Diamagnetism and the Landau bound combined

(a) A particle in the plane has H = Π² + V, where Π = p − A and ħ = 2m = 1. The field curl A is B = r²/2 + 6, and V = r²/2 + 4r. Enclose its lowest energy E₀ over all angular momenta.
(b) As in (a), with V = r² + 4r.
(c) As in (a), with V = 3r² + 4r.

Bounds are rounded outwards (lower ones down, upper ones up). Gaps and percentages come from the rounded numbers as printed.

(a) As [Π₁, Π₂] = iB, Π² − B is a square. By the diamagnetic inequality also Π² ≥ div W − W² for any radial field W, with div W = W′ + W/r. Mixing them in shares θ and 1 − θ gives H ≥ U = V + θB + (1 − θ)(div W − W²).

θ = 1 has U = r² + 4r + 6, and so E₀ ≥ 6.

θ = 0 with W = r/2 + 1 has
  U = r²/2 + 4r + (−r²/4 − r + 1/r) = r²/4 + 3r + 1/r
  r(U − 10/3) = r³/4 + 3r² − 10r/3 + 1 = (25/9)(r − 3/5)² + r³/4 + 2r²/9 ≥ 0
so E₀ ≥ 10/3 > 3.333.

θ = 9/10 with W = 3r + 2 has
  U = r²/2 + 4r + (9/10)(r²/2 + 6) + (1/10)(−9r² − 12r + 2 + 2/r) = r²/20 + 14r/5 + 28/5 + 1/(5r)
  r(U − 7) = r³/20 + 14r²/5 − 7r/5 + 1/5 = (49/20)(r − 2/7)² + r³/20 + 7r²/20 ≥ 0
so E₀ ≥ 7.

Upper bound. Take A azimuthal, of size r³/8 + 3r. Radial states see the potential r⁶/64 + 3r⁴/4 + 19r²/2 + 4r. The state ψ = e^(−a²r²/2) has ⟨rⁿ⁺²⟩/⟨rⁿ⟩ = (n + 2)/(2a²) and ⟨r⟩ = √π/(2a), and kinetic energy a². So ⟨H⟩ = a² + 3/(32a⁶) + 3/(2a⁴) + 19/(2a²) + 2√π/a, which has a minimum near a = 1.93, and a = 2 gives E₀ ≤ 4 + 3/2048 + 3/32 + 19/8 + √π = 13251/2048 + √π < 8.243.

So 7.000 ≤ E₀ ≤ 8.243, a gap of 20% of ⟨Π²⟩ (6.25). Numerically (uncertified) E₀ ≈ 8.2210. On the same scale the lower bounds 6.000, 3.333 and 7.000 miss it by 36%, 78% and 20%, and the upper by 0.35%.

(b) θ = 1 has U = 3r²/2 + 4r + 6, and so E₀ ≥ 6.

θ = 0 with W = r + 1 has
  U = r² + 4r + (−r² − 2r + 1 + 1/r) = 2r + 1 + 1/r
  r(U − 19/5) = 2r² − 14r/5 + 1 = 2(r − 7/10)² + 1/50 ≥ 0
so E₀ ≥ 19/5 = 3.8.

θ = 9/10 with W = 7r/2 + 3/2 has
  U = r² + 4r + (9/10)(r²/2 + 6) + (1/10)(−49r²/4 − 21r/2 + 19/4 + 3/(2r)) = 9r²/40 + 59r/20 + 47/8 + 3/(20r)
  r(U − 36/5) = 9r³/40 + 59r²/20 − 53r/40 + 3/20 = (2809/960)(r − 12/53)² + 9r³/40 + 23r²/960 ≥ 0
so E₀ ≥ 36/5 = 7.2.

Upper bound. Take A azimuthal, of size r³/8 + 3r. Radial states see the potential r⁶/64 + 3r⁴/4 + 10r² + 4r. The state ψ = e^(−a²r²/2) has ⟨rⁿ⁺²⟩/⟨rⁿ⟩ = (n + 2)/(2a²) and ⟨r⟩ = √π/(2a), and kinetic energy a². So ⟨H⟩ = a² + 3/(32a⁶) + 3/(2a⁴) + 10/a² + 2√π/a, which has a minimum near a = 1.94, and a = 2 gives E₀ ≤ 4 + 3/2048 + 3/32 + 5/2 + √π = 13507/2048 + √π < 8.368.

So 7.200 ≤ E₀ ≤ 8.368, a gap of 19% of ⟨Π²⟩ (6.27). Numerically (uncertified) E₀ ≈ 8.3546. On the same scale the lower bounds 6.000, 3.800 and 7.200 miss it by 38%, 73% and 18%, and the upper by 0.21%.

(c) θ = 1 has U = 7r²/2 + 4r + 6, and so E₀ ≥ 6.

θ = 0 with W = 3r/2 + 1/2 has
  U = 3r² + 4r + (−9r²/4 − 3r/2 + 11/4 + 1/(2r)) = 3r²/4 + 5r/2 + 11/4 + 1/(2r)
  r(U − 5) = 3r³/4 + 5r²/2 − 9r/4 + 1/2 = (3/4)r(r − 1/3)² + 3(r − 7/18)² + 5/108 ≥ 0
so E₀ ≥ 5.

θ = 3/4 with W = 7r/2 + 1 has
  U = 3r² + 4r + (3/4)(r²/2 + 6) + (1/4)(−49r²/4 − 7r + 6 + 1/r) = 5r²/16 + 9r/4 + 6 + 1/(4r)
  r(U − 15/2) = 5r³/16 + 9r²/4 − 3r/2 + 1/4 = (9/4)(r − 1/3)² + 5r³/16 ≥ 0
so E₀ ≥ 15/2 = 7.5.

Upper bound. Take A azimuthal, of size r³/8 + 3r. Radial states see the potential r⁶/64 + 3r⁴/4 + 12r² + 4r. The state ψ = e^(−a²r²/2) has ⟨rⁿ⁺²⟩/⟨rⁿ⟩ = (n + 2)/(2a²) and ⟨r⟩ = √π/(2a), and kinetic energy a². So ⟨H⟩ = a² + 3/(32a⁶) + 3/(2a⁴) + 12/a² + 2√π/a, which has a minimum near a = 2.01, and a = 2 gives E₀ ≤ 4 + 3/2048 + 3/32 + 3 + √π = 14531/2048 + √π < 8.8677.

So 7.5000 ≤ E₀ ≤ 8.8677, a gap of 22% of ⟨Π²⟩ (6.36). Numerically (uncertified) E₀ ≈ 8.86640. On the same scale the lower bounds 6.0000, 5.0000 and 7.5000 miss it by 45%, 61% and 21%, and the upper by 0.020%.